Anderson's cluster bound for the Ising model in a tilted field on the infinite pyrochlore lattice

Each site is bonded to its six nearest neighbours. With Pauli matrices, H = Σ J ZᵢZⱼ − Σ h Xᵢ − Σ b Zᵢ. Enclose the ground-state energy per site, e₀, for
  (a) J = −1; h = 9; b = 1
  (b) J = −1; h = 3; b = 2

Bounds are rounded outwards (lower ones down, upper ones up). Percentages come from the rounded numbers as printed.

(a) The lattice contains a tetrahedron, with bonds 1–2, 1–3, 1–4, 2–3, 2–4, 3–4. Let K be the same model on this cluster, with J = −2; h = 9; b = 1. Its couplings total ΣJ = −12, Σh = 36, Σb = 4, which is what H has for 4 sites, counting half of each bond at a site. The lattice's symmetries reach every site and every bond, so all copies of K add up to a multiple of H. Hence e₀ is at least K's lowest level divided by that number of sites.

No off-diagonal element is positive, so by Perron–Frobenius some ground state is nonnegative and has every symmetry. Up to the site permutations (1 2 3 4) and (1 2), the amplitudes (with their weights) are ψ₁ on ↑↑↑↑ (1), ψ₂ on ↓↑↑↑ (4), ψ₃ on ↓↓↑↑ (6), ψ₄ on ↓↓↓↑ (4), ψ₅ on ↓↓↓↓ (1). The weight w counts the configurations that share an amplitude. K is symmetric for the squared norm Σ wψ², and ⟨K⟩ = Σ wψ(Kψ)/Σ wψ². On the amplitudes, K acts as
  (Kψ)₁ = −16ψ₁ − 36ψ₂
  (Kψ)₂ = −9ψ₁ − 2ψ₂ − 27ψ₃
  (Kψ)₃ = −18ψ₂ + 4ψ₃ − 18ψ₄
  (Kψ)₄ = −27ψ₃ + 2ψ₄ − 9ψ₅
  (Kψ)₅ = −36ψ₄ − 8ψ₅
For any positive ψ, the lowest level is a weighted average of the entry-by-entry ratios Kψ/ψ, as the overlap of ψ with that nonnegative ground state shows. So the least ratio is a lower bound (Barta). ψ = (94, 56, 42, 40, 49) gives Kψ = (−3520, −2092, −1560, −1495, −1832), so e₀ ≥ (−1760/47)/4 = −440/47 ≥ −9.3618.

For an upper bound, give every site the unnormalized amplitudes (4, 3) on ↑, ↓, with ⟨Z⟩ = 7/25 and ⟨X⟩ = 24/25. With 3 bonds per site, e₀ ≤ −3·(7/25)·(7/25) − 9·(24/25) − 7/25 = −9.1552.

Hence −9.3618 ≤ e₀ ≤ −9.1552, a gap of 2.3% of the trial energy's depth below the spectrum's mean (at 0).

(b) The lattice contains a tetrahedron, with bonds 1–2, 1–3, 1–4, 2–3, 2–4, 3–4. Let K be the same model on this cluster, with J = −2; h = 3; b = 2. Its couplings total ΣJ = −12, Σh = 12, Σb = 8, which is what H has for 4 sites.

Now
  (Kψ)₁ = −20ψ₁ − 12ψ₂
  (Kψ)₂ = −3ψ₁ − 4ψ₂ − 9ψ₃
  (Kψ)₃ = −6ψ₂ + 4ψ₃ − 6ψ₄
  (Kψ)₄ = −9ψ₃ + 4ψ₄ − 3ψ₅
  (Kψ)₅ = −12ψ₄ − 4ψ₅
ψ = (58, 11, 3, 2, 2) gives Kψ = (−1292, −245, −66, −25, −32), so e₀ ≥ (−646/29)/4 = −323/58 ≥ −5.5690.

For an upper bound, give every site the unnormalized amplitudes (5, 1) on ↑, ↓, with ⟨Z⟩ = 12/13 and ⟨X⟩ = 5/13. With 3 bonds per site, e₀ ≤ −3·(12/13)·(12/13) − 3·(5/13) − 2·(12/13) = −939/169 ≤ −5.5562.

Hence −5.5690 ≤ e₀ ≤ −5.5562, a gap of 0.23% of the trial energy's depth below the spectrum's mean (at 0).